Ground-state phase diagram of the hard-core lattice gas on the breathing pyrochlore lattice

The infinite breathing pyrochlore lattice has sites (0,0,0), (2,2,0), (2,0,2), (0,2,2), repeated with periods (5,5,0), (5,0,5) and (0,5,5), with metric R² = x² + y² + z². Each site has an occupation n = 0 or 1, and H = Σ V nᵢnⱼ − Σ μ nᵢ, counting each pair once, with couplings labelled by symmetry class. No two particles may form a pair of class 1.

class | R² | example | pairs per site
1 | 8 | (0,0,0) to (2,2,0) | 3/2
2 | 18 | (−3,−3,0) to (0,0,0) | 3/2
4 | 50 | (0,0,0) to (−5,5,0) | 3

Bound the ground-state energy per site, E₀, for all real V₂, V₄ and μ.

With spatial averages θ = ⟨n⟩ and P = ⟨nᵢnⱼ⟩, the energy per site is E = −μθ + (3/2)V₂P₂ + 3V₄P₄. An inequality that holds in every state of a small cluster can be averaged over all the cluster's symmetry images. That makes it a linear constraint on these moments in any configuration, periodic or not. Below, a, b, c, … are the values on a cluster's sites, in order, and brackets give the classes of their pairs.

On the 4-site cluster a (−5,2,−3), b (−5,5,0), c (0,0,0), d (0,2,2) [cd excluded; ab in class 2; bc, da in 4], one of a = b, b = c, c ≠ d, d = a must fail. Their failure rates obey (2θ − 2P₂) + 2(2θ − 2P₄) + (1 − 2θ) ≥ 1, or L₁ = 2θ − P₂ − 2P₄ ≥ 0.
On the regular tetrahedron a (0,0,0), b (2,2,0), c (2,0,2), d (0,2,2) [all pairs excluded], only one particle fits, so L₂ = 1 − 4θ ≥ 0.
On (−3,0,−3), (0,0,0), (−5,5,0) [ab in 2; ac in a further class 3, with R² = 38; bc in 4], the integer N = a−b+c has ⟨N⟩ = θ and ⟨N²⟩ = 3θ − 2P₂ − 2P₄ + 2P₃, so N(N−1) ≥ 0 gives θ − P₂ − P₄ + P₃ ≥ 0. On the tetrahedron a (−3,−3,0), b (0,0,0), c (2,0,2), d (0,2,2) [bc, bd, cd excluded; ab in 2; ac, ad in 3], N = b+c+d−a has ⟨N⟩ = 2θ and ⟨N²⟩ = 4θ − 2P₂ − 4P₃, so N(N−1) ≥ 0 gives θ − P₂ − 2P₃ ≥ 0. Adding these two with weights 2 and 1 cancels P₃ and leaves L₃ = 3θ − 3P₂ − 2P₄ ≥ 0.
On a (−5,0,−5), b (−3,2,−5), c (−3,0,−3), d (−5,2,−3), e (−5,−5,0), f (−3,−3,0), g (0,0,0), k (−8,2,0), l (2,2,0), m (−5,5,0), o (−3,−5,2), p (−5,−3,2), r (−8,0,2), s (2,0,2), t (0,2,2), u (−3,5,2), v (−5,0,5), w (−3,2,5), add these lines, whose means follow the arrows:
  5(k + m + r + u + v + w) → 30θ
  −2(cf + cg + fg) − 5(dk + dm + pr + pv + tu + tw) → −36P₂
  −2(dp + dt + pt) − 5(cr + cu + fk + fw + gm + gv) − 6(ae + bl + os) → −54P₄
  3(cp + ct + df + dg + ft + gp) − 3(af + bg + ce + cl + fs + go) → 0, in class 3
Over 3,375 allowed states the least sum is −6, so L₄ = 1 + 5θ − 6P₂ − 9P₄ ≥ 0.

These, with the obvious P₂ ≥ 0 and P₄ ≥ 0, enclose a polytope with 6 vertices. As E is linear, its least value at a vertex bounds E₀ from below.

vertex | k with Lₖ = 0 | θ | P₂ | P₄ | E
I | 1, 2, 4 | 1/4 | 0 | 1/4 | (3V₄ − μ)/4
II | 1, 3 | 0 | 0 | 0 | 0
III | 2, 3 | 1/4 | 1/4 | 0 | (3V₂ − 2μ)/8
IV | 2 | 1/4 | 0 | 0 | −μ/4
V | 2, 3, 4 | 1/4 | 3/20 | 3/20 | (9V₂ + 18V₄ − 10μ)/40
VI | 1, 3, 4 | 4/19 | 2/19 | 3/19 | (3V₂ + 9V₄ − 4μ)/19

Periodic structures realize these:
I: particles only where x − z ≡ 3 mod 5 (4-site cell, space group R3m).
II: the empty lattice.
III: particles only at (0,−3,−3), (−3,0,−3), (−3,−3,0), (0,0,0), with periods (10,0,0), (0,10,0), (0,0,10) (16-site cell, space group P-43m).
IV: particles only at (2,5,−3), (0,0,0), (5,−3,2), (−3,2,5), with periods (10,0,0), (0,10,0), (0,0,10) (16-site cell, space group P2₁3).

No structure was found for V or VI, so the bounds do not meet everywhere. At μ = −3, V₂ = −2, V₄ = −1, for example, VI and II give −3/19 ≤ E₀ ≤ 0, a gap of 21% of the range of the realized vertices' energies, 0 to 3/4. A structure found away from the vertices narrows this gap. A realized vertex is a ground state wherever no adjacent vertex (in brackets) is lower:
I: μ ≥ 3V₄ (II), V₄ ≤ 0 (IV), 3V₂ ≥ 4V₄ (V), 4V₂ + μ ≥ 7V₄ (VI).
II: 3V₄ ≥ μ (I), 3V₂ ≥ 2μ (III), μ ≤ 0 (IV), 3V₂ + 9V₄ ≥ 4μ (VI).
III: 2μ ≥ 3V₂ (II), V₂ ≤ 0 (IV), 3V₄ ≥ V₂ (V).
IV: V₄ ≥ 0 (I), μ ≥ 0 (II), V₂ ≥ 0 (III).

The last table starts from the box in which each moment has its own range, and admits the Lₖ by cluster size. It counts the region's vertices and those that a structure realizes. The searches whose results were kept took 0.5 s, with candidate clusters and inequalities already listed.

inequalities | vertices | realized | relative volume
none | 8 | 1 | 309
up to 4 sites | 5 | 4 | 1.01
up to 18 sites | 6 | 4 | 1.00